39 electrons with spin and two valleys in a two-dimensional parabolic dot

N = 39 electrons with spin and two valleys have H = Σ½(pᵢ² + rᵢ²) + ΣV(rᵢⱼ) on ℝ², in oscillator units, with V = 0.25/r for each of 741 pair distances r. E is the ground-state energy.

Bounds are rounded outwards (lower ones down, upper ones up), and the constants in the tangent and Onsager bounds in the safe direction. Gaps come from the printed numbers.

Filling shells gives 4 × 1 + 8 × 2 + 12 × 3 + 15 × 4 = 116 for V = 0, of which 115 is internal. Keeping fractions x of the internal kinetic energy and y of the trap leaves 115√(xy).

Tangent: convexity in r² gives 1/r ≥ 3/(2 × 2.85) − r²/(2 × 2.85³). Over 741 pairs that uses 39 × 0.25/2.85³ ≤ 0.42119 of the trap, so E ≥ 1 + 115√0.57881 + 277.875/2.85, at least 185.99.

Pairs: give them 0.1 of the kinetic energy and 0.48 of the trap, as 0.2p²/39 + 0.48r²/78 + 0.25/r each. Its levels are certified to be at least 0.1471 if even and 0.1478 if odd, and the Young diagram [4⁹,3] allows the most even pairs, (741 − 114)/2 = 313.5. So E ≥ 1 + 115√(0.9 × 0.52) + 313.5 × 0.1471 + 427.5 × 0.1478 ≥ 188.97. Giving them everything, as Hall and Post do, yields 168.56.

Onsager: centre a countercharge 39 on the centre of mass, ρ = 0, with surface density ∝ √(3.6² − ρ²). In the plane its potential is at least 29.25π(1 − ρ²/25.92)/3.6, and its self-energy is 456.3π/3.6. Spreading each electron on a sphere of radius 3.6/√117 costs at most √117/3.6. As field energy is positive, ΣV + 0.49239 × ½Σρᵢ² ≥ 0.25 × (597.295 − 117.181) up to rounding, so E ≥ 1 + 115√0.50761 + 120.028, at least 202.96.

From above, average the C(16, 15) determinants of least quanta at internal frequency Ω. By relative quanta q, with 1/r in units of √(πΩ/2):
q | pairs | ⟨1/r⟩ | product
0 | 7521/64 | 1 | 117.516
1 | 3555/16 | 1/2 | 111.094
2 | 7893/64 | 1/2 | 61.664
3 | 615/4 | 3/8 | 57.656
4 | 3915/64 | 3/8 | 22.939
5 | 825/16 | 5/16 | 16.113
6 | 735/64 | 5/16 | 3.589
The sum is 390.571, so the energy is 1 + 57.5(Ω + 1/Ω) + 122.377√Ω, and Ω = 0.66 gives E ≤ 225.50.

Relative to the shift 225.50 − 116, the gaps are 36% for the tangent, 33% for pairs and 21% for Onsager, so 202.96 ≤ E ≤ 225.50.

For other N:
N | free | tangent point | tangent bound | radius | Onsager | Ω | upper
19 | 41 | 2.35 | 60.13 | 3.05 | 62.20 | 0.71 | 71.21
38 | 112 | 2.8 | 178.75 | 3.55 | 194.65 | 0.66 | 216.47
40 | 120 | 2.85 | 193.31 | 3.6 | 211.37 | 0.65 | 234.64
78 | 328 | 3.45 | 564.37 | 4.3 | 644.14 | 0.62 | 697.43